How a Zeeman field on C5 polarizes the rest of 3-chloroaniline

3-Chloroaniline, C₆H₆ClN, is the planar ring C(NH₂)–CH–C(Cl)–CH–CH–CH, numbered 1 to 6 in that order, with N7 on C1 and Cl8 on C3. The ring atoms lie on a circle in the yz plane, with z pointing from its centre to C1 and numbers increasing from +z towards +y, and outside bonds are radial (120° angles within substituents). It has C1–C2 = 1.41, C2–C3 = 1.39, C3–C4 = 1.40, C4–C5 = 1.40, C5–C6 = 1.39, C6–C1 = 1.41, C1–N7 = 1.38, C3–Cl8 = 1.75, N–H = 1.01 and C–H = 1.09 Å. Ĥ is the Coulomb Hamiltonian of 10 π electrons (56 more are frozen) in 8 orbitals: π₁² π₂² π₃² π₄² π₅² of Hartree–Fock (RHF) in cc-pVDZ, and the 3 virtual π combinations closest to the STO-3G space. Its rounded integrals define a finite-basis problem, not the continuum one. Energies are in Eh, with totals counted from E(RHF) = −744.675 Eh. The Fock levels are π₁ −0.551 (21% on C1), π₂ −0.496 (47% on Cl8), π₃ −0.432 (28% on Cl8), π₄ −0.338 (30% on C2), π₅ −0.291 (29% on C4), π₆ 0.229 (31% on C3), π₇ 0.247 (35% on C1) and π₈ 0.460 (20% on C1). Percentages are uncertified weights of orbitals on atoms and, below, of vectors in excitations i → a of the RHF determinant (only the largest are listed).

ψ is the lowest of 1176 ¹A′ states (in Cs), with energy E₀. Let O_b be the π spin S_z on atom b, in Löwdin-orthogonalized projections of the valence STO-3G functions. Adding −εO_a to Ĥ, where a is C5, changes ⟨O_b⟩ by εR_b to first order. Bound R_b, first when b is C1. Bounds are rounded outwards. Widths are taken from the printed bounds; other table entries, intermediate steps and diagnostics use unrounded values.

As an exception, the self-response's ratio to the uncoupled one comes from the printed numbers. Its range is rounded outwards.

R_b = 2⟨f|K⁻¹|g⟩, where K = Ĥ − E₀, and f and g are O_aψ and O_bψ, both triplets. An untimed diagonalization, then verified, supplies ψ and the gap in K ⪰ Δ for each symmetry in which f has a part:
symmetry | states | lowest state | Δ | f consists of | ‖f‖ | ‖g‖ | ⟨f, g⟩
³A′ | 1512 | 46% π₅ → π₇ | 0.189 | 18% π₄ → π₆ and 14% π₃ → π₆ | 0.3969 | 0.3877 | 0.0129

For any x and y, with residuals r = f − Kx and s = g − Ky, J = ⟨f, y⟩ + ⟨x, s⟩ is off by ⟨r|K⁻¹|s⟩. As ‖2K⁻¹ − 1/Δ‖ ≤ 1/Δ, R_b lies in 2J + (⟨r, s⟩ ± ‖r‖‖s‖)/Δ (Barnsley–Robinson). With x = y = 0 this is (0.01290 ± 0.3969×0.3877)/0.189 ≈ [−0.75, 0.89]. Taking x = f/ω, with f's mean excitation energy ω = 0.295, and y likewise, gives 0.1599 + (0.009435 ± 0.1595×0.1642)/0.189 ≈ [0.07, 0.35]. Later rows make J stationary in larger spaces: the span of O_cψ over all atoms c, or excitations of the determinant. Widths are relative to the uncertified R_b = 0.237.
x and y | dimension | ms | 2J | centre shift | ± | R_b | relative width | R_a
x = y = 0 | 0 | 8 | 0 | 0.068 | 0.814 | [−0.75, 0.89] | 692% | [0.00, 1.67]
x ∝ f, y ∝ g | 1 | 11 | 0.16 | 0.05 | 0.139 | [0.07, 0.35] | 118% | [1.06, 1.34]
span of all O_cψ | 7 | 10 | 0.18 | 0.079 | 0.122 | [0.13, 0.39] | 110% | [1.10, 1.37]
singles | 15 | 130 | 0.174 | 0.157 | 0.573 | [−0.25, 0.91] | 489% | [0.87, 2.14]
up to doubles | 150 | 21 | 0.147 | 0.19 | 0.502 | [−0.17, 0.84] | 426% | [0.96, 2.08]
up to triples | 600 | 28 | 0.2356 | 0.0093 | 0.0467 | [0.198, 0.292] | 40% | [1.18, 1.29]
up to quadruples | 1170 | 61 | 0.2342 | 0.0139 | 0.0214 | [0.226, 0.270] | 19% | [1.188, 1.236]
up to quintuples | 1467 | 80 | 0.236976 | 0.0000271 | 0.0000366 | [0.236966, 0.237040] | 0.031% | [1.193410, 1.193442]

The 7 vectors made from the correlated ψ give an interval 3.9 times narrower than the 150 excitations of the determinant.

For all atoms, beside the uncertified sum over uncoupled RHF orbitals:
b | bonds from C5 | ⟨f, g⟩ | uncoupled | x ∝ f, y ∝ g | span of all O_cψ | up to quintuples | first of all the trial spaces to fix the sign
C5 | 0 | 0.1575 | 0.362 | [1.06, 1.34] | [1.10, 1.37] | [1.193410, 1.193442] | x ∝ f, y ∝ g
C4 | 1 | −0.0781 | −0.143 | [−0.80, −0.50] | [−0.83, −0.53] | [−0.647012, −0.646965] | x ∝ f, y ∝ g
C6 | 1 | −0.0832 | −0.157 | [−0.84, −0.53] | [−0.86, −0.57] | [−0.683388, −0.683342] | x ∝ f, y ∝ g
C1 | 2 | 0.0129 | 0.003 | [0.07, 0.35] | [0.13, 0.39] | [0.236966, 0.237040] | x ∝ f, y ∝ g
C3 | 2 | 0.0147 | 0.004 | [0.09, 0.41] | [0.16, 0.44] | [0.274810, 0.274864] | x ∝ f, y ∝ g
C2 | 3 | −0.0261 | −0.069 | [−0.55, −0.25] | [−0.60, −0.31] | [−0.427393, −0.427347] | x ∝ f, y ∝ g
N7 | 3 | 0.0017 | −0.001 | [−0.010, 0.070] | [0.011, 0.073] | [0.039686, 0.039719] | span of all O_cψ
Cl8 | 3 | 0.0006 | −1×10⁻⁵ | [−0.007, 0.026] | [−0.001, 0.028] | [0.012745, 0.012764] | up to triples

Alternation of the sign with the number of bonds provably fails at N7 and Cl8. By the best bounds on R_a, the self-response is 3.29 to 3.30 times the uncoupled one.